Li₃Be¹²⁺ as an even chain: a lower bound from the local energy, built term by term

An electron moves around these fixed nuclei, with positions (x, y, z) in bohr:
  1: charge 4 at (0, 0, −0.447)
  2: charge 3 at (0, 0, −0.047)
  3: charge 3 at (0, 0, 0.353)
  4: charge 3 at (0, 0, 0.753)
E is the ground-state energy. In atomic units, without the constant repulsion between the nuclei, H = −∇²/2 + V, where V is the sum over the nuclei of −(charge)/(distance from the nucleus). Write Δ for ∇².
A variational calculation with many Gaussians gives E ≈ −25.13 (computed). The task is to prove a lower bound without a basis set.

Terms that are alike share a coefficient, and are written as sums:
  Σ is over all the nuclei
  Σ_A is over nucleus 1
  Σ_B is over nucleus 2
  Σ_C is over nucleus 3
  Σ_D is over nucleus 4
  Σ_K is over the pair (1, 2), 0.40 apart
  Σ_L is over the pair (2, 3), 0.40 apart
  Σ_M is over the pair (3, 4), 0.40 apart
Inside a sum, a is the electron's distance from the first nucleus and b from the second. So |∇a| = 1 and Δa = 2/a, and c = ∇a·∇b is the cosine of the angle between the directions to the two nuclei. Also r² = x² + y² + z².

The local energy of φ = exp(−S) is
  W = Hφ/φ = V + ΔS/2 − |∇S|²/2.
For any state ψ, integration by parts gives ⟨ψ|H − W|ψ⟩ = ∫|∇ψ − ψ∇φ/φ|²/2 ≥ 0, so E ≥ inf W (Barta's inequality). Here S must be finite inside the region. It may have cusps, but no kink across a surface, which would add a delta function to W. W is concave in the coefficients of S, so optimizing them is a convex problem with one constraint for each configuration, and only a few constraints are active. Adding a multiple of f to S changes W at the rate Δf/2 − ∇S·∇f. It can raise the best bound by at most its coefficient times the sum of these rates, weighted by the active constraints' Lagrange multipliers. Limits are for ε → 0⁺. Where W diverges, the constraint is that its leading coefficient is not negative, and the rates are those of that coefficient. The rates use the printed coefficients. Multipliers and optimized values are only computed. The multipliers add up to 1, apart from those where W diverges, and negligible ones are left out. “Proved” means that W ≥ the bound was verified for all configurations by interval arithmetic on boxes, with 1/r as a coordinate far away, and with each pole bounded through its coefficient. Proved bounds are rounded down, and the gaps and their percentages come from the bounds and E as printed.

Start with S = α Σ_A(a) + β Σ_B(a) + γ Σ_C(a) + δ Σ_D(a), a product of orbitals on all the nuclei. W's poles at the nuclei must not be negative, so α ≥ 4, β ≥ 3, γ ≥ 3 and δ ≥ 3. But far away all the ∇a are parallel, so |∇S|² tends to at least 169, and the best bound is only −169/2. S needs each cusp only near its own nucleus.

Each new term comes from a scan of simple ones, with additive constants sized from the variational calculation. Every candidate in turn is added, with all the coefficients roughly optimized, and one is picked by how close its bound comes to the computed E, with a penalty for a long formula. The other candidates shown are sampled afterwards, favouring those that gain, but leaving out any that beat it or nearly tie. Pairs of the candidates shown are tried too, though some may be skipped. A pair is kept only if it looks clearly better than those tried that include the term picked and have no tiny coefficient. The search also tries dropping a term that it added earlier, or changing any additive constant in it. These tries are reported only when they are adopted.

Round 1. About 340 candidates are tried for a term ηf, including these:
  f = Σ_K(ln(0.1 + ab)), Δf = Σ_K(2a/(b(0.1 + ab)) + 2b/(a(0.1 + ab)) + 2c/(0.1 + ab) − a²/(0.1 + ab)² − b²/(0.1 + ab)² − 2abc/(0.1 + ab)²).
  f = ln(Σ(exp(−4a))), for which, with m for the sum, ∇m = Σ((−4 exp(−4a))∇a), Δm = Σ((16 − 8/a) exp(−4a)) and Δf = Δm/m − |∇m|²/m².
  f = √(0.3 + r²), Δf = 3/√(0.3 + r²) − r²/((0.3 + r²)√(0.3 + r²)).
  f = Σ_K(ln(0.3 + (a − b)²)), Δf = Σ_K(4(a − b)/(a(0.3 + (a − b)²)) − 4(a − b)/(b(0.3 + (a − b)²)) + 4(1 − c)/(0.3 + (a − b)²) + 8(a − b)²(c − 1)/(0.3 + (a − b)²)²).
  f = Σ_K(ln(0.03 + ab)), Δf = Σ_K(2a/(b(0.03 + ab)) + 2b/(a(0.03 + ab)) + 2c/(0.03 + ab) − a²/(0.03 + ab)² − b²/(0.03 + ab)² − 2abc/(0.03 + ab)²).
  f = Σ_L(ab/(0.1 + a + b)), Δf = Σ_L(2a/(b(0.1 + a + b)) + 2b/(a(0.1 + a + b)) + 2c/(0.1 + a + b) − 2a(2 + c)/(0.1 + a + b)² − 2b(2 + c)/(0.1 + a + b)² + 4ab(1 + c)/(0.1 + a + b)³).
With all the coefficients optimized again:
  f | best η | bound
  Σ_K(ln(0.1 + ab)) | 1.3 | −58.4
  ln(Σ(exp(−4a))) | −1.0 | −25.9
  √(0.3 + r²) | −10 | −30.1
  Σ_K(ln(0.3 + (a − b)²)) | −1.3 | −50.4
  Σ_K(ln(0.03 + ab)) | 1.1 | −54.1
  Σ_L(ab/(0.1 + a + b)) | 5.1 | −40.1
Keep ln(Σ(exp(−4a))), so that S = α Σ_A(a) + β Σ_B(a) + γ Σ_C(a) + δ Σ_D(a) + η ln(Σ(exp(−4a))).
With η = −1.01, δ = 0.2, γ = 0.7, β = 0.28 and α = 0.99, E ≥ −25.95 is proved, which leaves a gap of 0.82 to the computed E.
At the optimum, the active constraints are:
  (1) (0.184, 0, 0.022), 0.20 from nucleus 2: multiplier 0.69
  (2) (0, 0, −0.6), 0.15 from nucleus 1: multiplier 0.19
  (3) (0.13, 0, 0.47), 0.17 from nucleus 3: multiplier 0.12

Round 2. About 250 candidates are tried for a term ζf, including these:
  f = ln(Σ_A(exp(−8a)) + 10 Σ_B(exp(−8a)) + Σ_C(exp(−8a)) + Σ_D(exp(−8a))).
  f = Σ_B(a²/(1 + a)), Δf = Σ_B(6/(1 + a) − 6a/(1 + a)² + 2a²/(1 + a)³).
  f = Σ_A(√(0.3 + a²)), Δf = Σ_A(3/√(0.3 + a²) − a²/((0.3 + a²)√(0.3 + a²))).
  f = z²/(0.1 + r²)², Δf = 2/(0.1 + r²)² − 28z²/(0.1 + r²)³ + 24r²z²/(0.1 + r²)⁴.
  f = Σ_A(√(0.1 + a²)), Δf = Σ_A(3/√(0.1 + a²) − a²/((0.1 + a²)√(0.1 + a²))).
With all the coefficients optimized again:
  f | rates at (1), (2), (3) | weighted sum | best ζ | bound
  ln(Σ_A(exp(−8a)) + 10 Σ_B(exp(−8a)) + Σ_C(exp(−8a)) + Σ_D(exp(−8a))) | −9.4, 8.4, 5.1 | −4.3 | −0.063 | −25.71
  Σ_B(a²/(1 + a)) | 1.0, −2.3, −0.44 | 0.20 | 1.3 | −25.73
  Σ_A(√(0.3 + a²)) | 0.50, 0.90, −1.4 | 0.35 | 0.43 | −25.80
  z²/(0.1 + r²)² | 53, 7.6, −7.6 | 37 | 0.0053 | −25.79
  Σ_A(√(0.1 + a²)) | 0.41, 1.3, −1.6 | 0.34 | 0.41 | −25.81
Keep ln(Σ_A(exp(−8a)) + 10 Σ_B(exp(−8a)) + Σ_C(exp(−8a)) + Σ_D(exp(−8a))), so that S = α Σ_A(a) + β Σ_B(a) + γ Σ_C(a) + δ Σ_D(a) + η ln(Σ(exp(−4a))) + ζ ln(Σ_A(exp(−8a)) + 10 Σ_B(exp(−8a)) + Σ_C(exp(−8a)) + Σ_D(exp(−8a))).
With ζ = −0.06, η = −0.91, δ = 0.36, γ = 0.67, β = 0.01 and α = 1, E ≥ −25.73 is proved, which leaves a gap of 0.60.
At the optimum, the active constraints are:
  (1) (0.23, 0, 0.36), 0.23 from nucleus 3: multiplier 0.43
  (2) (0.12, 0, 0.06), 0.16 from nucleus 2: multiplier 0.31
  (3) (0, 0, −0.6), 0.15 from nucleus 1: multiplier 0.16
  (4) (0.18, 0, −0.31), 0.23 from nucleus 1: multiplier 0.1
  (5) (ε, 0, −0.047), on nucleus 2: εW → β − 2.77η − 7.93ζ − 3 (to three digits), multiplier 0.013

Round 3. About 230 candidates are tried for a term κf, including these:
  f = Σ_D(ln(0.3 + a²)), Δf = Σ_D(6/(0.3 + a²) − 4a²/(0.3 + a²)²).
  f = ln(Σ_A(exp(−2a)) + Σ_B(exp(−2a)) + Σ_C(exp(−2a)) + 0.03 Σ_D(exp(−2a))).
  f = Σ_C(1/(0.3 + a²)), Δf = Σ_C(8a²/(0.3 + a²)³ − 6/(0.3 + a²)²).
  f = 1/(0.3 + r²), Δf = 8r²/(0.3 + r²)³ − 6/(0.3 + r²)².
  f = ln(0.3 + r²), Δf = 6/(0.3 + r²) − 4r²/(0.3 + r²)².
With all the coefficients optimized again:
  f | rates at (1), (2), (3), (4), (5) | weighted sum | best κ | bound
  Σ_D(ln(0.3 + a²)) | 2.2, 2.8, −7.2, −1.4, 0 | 0.52 | 0.46 | −25.60
  ln(Σ_A(exp(−2a)) + Σ_B(exp(−2a)) + Σ_C(exp(−2a)) + 0.03 Σ_D(exp(−2a))) | 1.3, −3.8, 3.2, −0.69, −1.1 | −0.19 | −0.85 | −25.62
  Σ_C(1/(0.3 + a²)) | −3.6, −11, 8.0, 3.5, 0 | −3.3 | −0.057 | −25.57
  1/(0.3 + r²) | 5.29, −19.6, 15.1, 0.752, 0 | −1.3 | −0.016 | −25.70
  ln(0.3 + r²) | −0.99, 6.6, −8.3, 1.1, 0 | 0.40 | 0.15 | −25.68
Keep Σ_C(1/(0.3 + a²)), so that S = α Σ_A(a) + β Σ_B(a) + γ Σ_C(a) + δ Σ_D(a) + η ln(Σ(exp(−4a))) + ζ ln(Σ_A(exp(−8a)) + 10 Σ_B(exp(−8a)) + Σ_C(exp(−8a)) + Σ_D(exp(−8a))) + κ Σ_C(1/(0.3 + a²)).
With κ = −0.06, ζ = −0.065, η = −0.86, δ = 0.5, γ = 0.34, β = 0.104 and α = 1.15, E ≥ −25.59 is proved, which leaves a gap of 0.46.
At the optimum, the active constraints are:
  (1) (0.202, 0, 0.026), 0.21 from nucleus 2: multiplier 0.43
  (2) (0.22, 0, −0.38), 0.23 from nucleus 1: multiplier 0.39
  (3) (0, 0, 0.46), 0.11 from nucleus 3: multiplier 0.07
  (4) (0.26, 0, 0.38), 0.26 from nucleus 3: multiplier 0.07
  (5) (0, 0, −0.6), 0.15 from nucleus 1: multiplier 0.04
  (6) (ε, 0, −0.047), on nucleus 2: εW → β − 2.77η − 7.93ζ − 3 (to three digits), multiplier 0.51

Round 4. About 220 candidates are tried for a term νf, including these:
  f = Σ_A(ln(1 + a)), Δf = Σ_A(2/(a(1 + a)) − 1/(1 + a)²).
  f = Σ_K(ln(a + b)), Δf = Σ_K(2/(a(a + b)) + 2/(b(a + b)) − 2(1 + c)/(a + b)²).
  f = Σ_K(a/(a + b)), Δf = Σ_K(2/(a(a + b)) − 2(2 + c)/(a + b)² − 2a/(b(a + b)²) + 4a(1 + c)/(a + b)³).
  f = Σ_L(a/(a + b)), Δf = Σ_L(2/(a(a + b)) − 2(2 + c)/(a + b)² − 2a/(b(a + b)²) + 4a(1 + c)/(a + b)³).
  f = 1/Σ(1/(0.2 + a)), for which, with m for the sum, ∇m = Σ((−1/(0.2 + a)²)∇a), Δm = Σ(2/(0.2 + a)³ − 2/(a(0.2 + a)²)) and Δf = 2|∇m|²/m³ − Δm/m².
  f = z²/(0.1 + r²)².
With all the coefficients optimized again:
  f | rates at (1), (2), (3), (4), (5), (6) | weighted sum | best ν | bound
  Σ_A(ln(1 + a)) | −0.20, 0.15, −1.2, −0.88, −0.026, 0 | −0.17 | −0.70 | −25.49
  Σ_K(ln(a + b)) | −2.0, −4.2, −3.3, −3.0, −9.6, 2.5 | −2.0 | −0.051 | −25.48
  Σ_K(a/(a + b)) | 0.48, 0.41, 0.30, 0.53, −0.50, −2.5 | −0.87 | −0.13 | −25.54
  Σ_L(a/(a + b)) | −0.58, −0.70, −5.2, 0.74, −0.81, 2.5 | 0.41 | 0.050 | −25.56
  1/Σ(1/(0.2 + a)) | −0.105, −0.342, 0.930, −0.352, −0.475, 0.287 | −0.011 | no gain (meaning under about 1% of what is left to gain)
  z²/(0.1 + r²)² | 47, −1.4, −20, 2.8, 7.3, 0 | 19 | 0.0025 | −25.54
Keep Σ_K(ln(a + b)), so that S = α Σ_A(a) + β Σ_B(a) + γ Σ_C(a) + δ Σ_D(a) + η ln(Σ(exp(−4a))) + ζ ln(Σ_A(exp(−8a)) + 10 Σ_B(exp(−8a)) + Σ_C(exp(−8a)) + Σ_D(exp(−8a))) + κ Σ_C(1/(0.3 + a²)) + ν Σ_K(ln(a + b)).
With ν = −0.05, κ = −0.05, ζ = −0.06, η = −0.884, δ = 0.6, γ = 0.254, β = 0.202 and α = 1.17, E ≥ −25.5 is proved, which leaves a gap of 0.37.
At the optimum, the active constraints with the largest multipliers, apart from those where W diverges, are:
  (1) (0.28, 0, 0.33), 0.28 from nucleus 3: multiplier 0.33
  (2) (0.24, 0, 0.07), 0.27 from nucleus 2: multiplier 0.32
  (3) (0.19, 0, −0.32), 0.23 from nucleus 1: multiplier 0.12
  (4) (0, 0, −0.62), 0.17 from nucleus 1: multiplier 0.09

Round 5. About 220 candidates are tried for a term τf, including these:
  f = z/(0.1 + r²)², Δf = 24r²z/(0.1 + r²)⁴ − 20z/(0.1 + r²)³.
  f = ln(Σ_A(exp(−3a)) + Σ_B(exp(−3a)) + Σ_C(exp(−3a)) + 0.1 Σ_D(exp(−3a))).
  f = Σ_M((a − b)²/(a + b)²), Δf = Σ_M(4(a − b)/(a(a + b)²) − 4(a − b)/(b(a + b)²) + 4(1 − c)/(a + b)² − 4(a − b)²/(a(a + b)³) − 4(a − b)²/(b(a + b)³) + 12(1 + c)(a − b)²/(a + b)⁴).
  f = ln(Σ_A(exp(−5a)) + Σ_B(exp(−5a)) + 0.2 Σ_C(exp(−5a)) + Σ_D(exp(−5a))).
With all the coefficients optimized again:
  f | best τ | bound
  z/(0.1 + r²)² | no gain
  ln(Σ_A(exp(−3a)) + Σ_B(exp(−3a)) + Σ_C(exp(−3a)) + 0.1 Σ_D(exp(−3a))) | −0.32 | −25.40
  Σ_M((a − b)²/(a + b)²) | no gain
  ln(Σ_A(exp(−5a)) + Σ_B(exp(−5a)) + 0.2 Σ_C(exp(−5a)) + Σ_D(exp(−5a))) | 0.044 | −25.46
Keep ln(Σ_A(exp(−3a)) + Σ_B(exp(−3a)) + Σ_C(exp(−3a)) + 0.1 Σ_D(exp(−3a))), so that S = α Σ_A(a) + β Σ_B(a) + γ Σ_C(a) + δ Σ_D(a) + η ln(Σ(exp(−4a))) + ζ ln(Σ_A(exp(−8a)) + 10 Σ_B(exp(−8a)) + Σ_C(exp(−8a)) + Σ_D(exp(−8a))) + κ Σ_C(1/(0.3 + a²)) + ν Σ_K(ln(a + b)) + τ ln(Σ_A(exp(−3a)) + Σ_B(exp(−3a)) + Σ_C(exp(−3a)) + 0.1 Σ_D(exp(−3a))).
With τ = −0.32, ν = −0.06, κ = −0.05, ζ = −0.054, η = −0.69, δ = 0.61, γ = 0.13, β = 0.22 and α = 1.105, E ≥ −25.41 is proved, which leaves a gap of 0.28.

In all, S = 1.105 Σ_A(a) + 0.22 Σ_B(a) + 0.13 Σ_C(a) + 0.61 Σ_D(a) − 0.69 ln(Σ(exp(−4a))) − 0.054 ln(Σ_A(exp(−8a)) + 10 Σ_B(exp(−8a)) + Σ_C(exp(−8a)) + Σ_D(exp(−8a))) − 0.05 Σ_C(1/(0.3 + a²)) − 0.06 Σ_K(ln(a + b)) − 0.32 ln(Σ_A(exp(−3a)) + Σ_B(exp(−3a)) + Σ_C(exp(−3a)) + 0.1 Σ_D(exp(−3a)))
gives E ≥ −25.41. The gap is 1.1% of the binding energy, −E.